Ground-state bootstrap of a double well coupled to three harmonic modes

On the whole of ℝ⁴, with ħ = 1, H = p_x² + 0.5p_y² + 0.5p_z² + 0.5p_w² + V and
  V = (x² − 1)² + 0.25(y − x²/2)² + 0.5(z − x)² + 0.5(w − z)².
Bound the ground energy E₀ on both sides.

Bounds, including derived ones, are rounded outwards (lower ones down, upper ones up). Widths and growth factors come from the printed numbers, and keep two significant digits.

Expanded, V = 1.0625x⁴ − 0.25x²y − 1.5x² − xz + 0.25y² + z² − zw + 0.5w² + 1. The ground state is invariant under (x, z, w) → (−x, −z, −w). The partial derivatives of V are
  V_x = 4.25x³ − 0.5xy − 3x − z
  V_y = −0.25x² + 0.5y
  V_z = −x + 2z − w
  V_w = −z + w
Stationarity, ⟨[H, O]⟩ = 0, gives
  O = xp_x: ⟨p_x²⟩ = 2.125⟨x⁴⟩ − 0.25⟨x²y⟩ − 1.5⟨x²⟩ − 0.5⟨xz⟩
  O = yp_y: ⟨p_y²⟩ = −0.25⟨x²y⟩ + 0.5⟨y²⟩
  O = zp_z: ⟨p_z²⟩ = −⟨xz⟩ + 2⟨z²⟩ − ⟨zw⟩
  O = wp_w: ⟨p_w²⟩ = −⟨zw⟩ + ⟨w²⟩
  O = p_y: −0.25⟨x²⟩ + 0.5⟨y⟩ = 0
  O = 0.5xp_z − zp_x: −4.25⟨x³z⟩ + 0.5⟨xyz⟩ − 0.5⟨x²⟩ + 4⟨xz⟩ − 0.5⟨xw⟩ + ⟨z²⟩ = 0
So E₀ = ⟨ε⟩, with ε = 3.1875x⁴ − 0.625x²y − 3x² − 2xz + 0.5y² + 2z² − 2zw + w² + 1.

Every state has ⟨O†O⟩ ≥ 0, and the ground state also has ⟨O†[H, O]⟩ ≥ 0, as O cannot lower its energy. For O = ∂_x + W, with a polynomial W, these are ⟨P⟩ ≥ 0 and ⟨N⟩ ≥ 0, where
  P = 0.5xV_x + W² − W_x, N = ½V_xx − 2WV_x + W_x² + 0.5W_y² + 0.5W_z² + 0.5W_w², and likewise in the other variables, with their own ⟨p²⟩ from above as the first term of P.

From below:
  O = ∂_x + 0.7x − 0.4z − 0.1w: P₁ = 2.125x⁴ − 0.25x²y − 1.01x² − 1.06xz − 0.14xw + 0.16z² + 0.08zw + 0.01w² − 0.7
  O = ∂_y + 0.7y − 0.3x²: P₂ = 0.09x⁴ − 0.67x²y + 0.99y² − 0.7
  O = ∂_z − 0.4x + 1.1z − 0.5w: P₃ = 0.16x² − 1.88xz + 0.4xw + 3.21z² − 2.1zw + 0.25w² − 1.1
  O = ∂_w − 0.1x − 0.5z + 0.8w: P₄ = 0.01x² + 0.1xz − 0.16xw + 0.25z² − 1.8zw + 1.64w² − 0.8
  ε − P₁ − 0.5P₂ − 0.5P₃ − 0.5P₄ = 1.0175x⁴ − 0.04x²y − 2.075x² − 0.05xz + 0.02xw + 0.005y² + 0.11z² − 0.13zw + 0.045w² + 3
This equals 1.8 + Σ vᵀGv, where the positive pivots of G's Gaussian elimination show that it is a sum of squares:
  v = (y, x², 1), G = [0.005, −0.02, 0; −0.02, 1.0175, −1.0425; 0, −1.0425, 1.2], pivots ≈ 0.0050, 0.94, 0.041
  v = (w, z, x), G = [0.045, −0.065, 0.01; −0.065, 0.11, −0.025; 0.01, −0.025, 0.01], pivots ≈ 0.045, 0.016, 8.6×10⁻⁴
Hence E₀ ≥ 1.8.

Give weight 1 to x and weight 2 to y, z, w and each momentum. Both conditions, for all O up to a total weight, and stationarity, for products of two such O, form a semidefinite program in the moments. Its least and greatest ⟨H⟩ bound E₀, and its duals are checked exactly. The width between the bounds is relative to the zero-point energy, E₀ − min V ≈ 2.82.

constraints | free moments | lower | upper | width | seconds
⟨V⟩ with position moments only | 10 | 0 | none | — | 0.01
weight 2, without ⟨O†[H, O]⟩ ≥ 0 | 8 | 1.97 | none | — | 0.02
weight 2 (10 operators) | 8 | 1.97 | 3.14 | 0.41 | 0.04
weight 3 (18 operators) | 24 | 2.793 | 3.04 | 0.088 | 0.08
weight 4 (54 operators) | 66 | 2.822840 | 2.822899 | 2.1×10⁻⁵ | 1
weight 5 (90 operators) | 176 | 2.8228633 | 2.82286452 | 4.3×10⁻⁷ | 10

Trial states give E₀ ≤ 3.01 (Hartree product) and E₀ ≤ 2.8228663 (20 oscillator states a variable). The bootstrap's upper bound passes the first at weight 4.

With constraints left out at weight 4, each bound's distance from the opposite end of the best interval, [2.8228633, 2.82286452], grows by the factor in brackets:

restriction | lower | upper
momenta appear in no product | 2.778 (×1800) | 3.14 (×8900)
no product of two momenta | 2.82196 (×37) | 2.8278 (×140)
⟨O†[H, O]⟩ ≥ 0 only to weight 3, stationarity kept | 2.8143 (×350) | 3.02 (×5500)
⟨O†O⟩ only to weight 3 | 2.82227 (×24) | 2.8260 (×88)
no O of weight 4 acts on z | 2.82238 (×20) | 2.8291 (×170)

The same constraints bound other means. The further columns are uncertified.

mean of | certified at weight 4 | a loose optimum at weight 2, without ⟨O†[H, O]⟩ ≥ 0 | Hartree product state
y | [0.27756, 0.27762] | 0.53 | 0.25
x² | [0.55512, 0.55524] | 1.057 | 0.51
y² | [0.79215, 0.79218] | 0.99 | 0.77
z² | [0.58001, 0.58010] | 0.89 | 0.35
w² | [0.77192, 0.77201] | 1.05 | 0.50
x²y² | [0.45776, 0.45787] | not fixed | 0.39
zw | [0.33673, 0.33682] | 0.63 | 0 within 10⁻⁴
y²w² | [0.61601, 0.61610] | not fixed | 0.39
x⁴ | [0.73439, 0.73456] | 1.116 | 0.63

The loose optimum has ⟨x⁴⟩/⟨x²⟩² = 1.00, as if |x| took a single value, while the true ratio is in [2.382, 2.384]. The covariance of x² and y² is in [0.01790, 0.01814], so they are correlated. O = 0.22x + 0.78z + w + 0.02xy − 0.02x³ has zero mean, ⟨O[H, O]⟩ ≤ 0.8431 and ⟨O²⟩ ≥ 1.7932, so E₁ − E₀ ≤ 0.471 (diagonalization gives 0.470).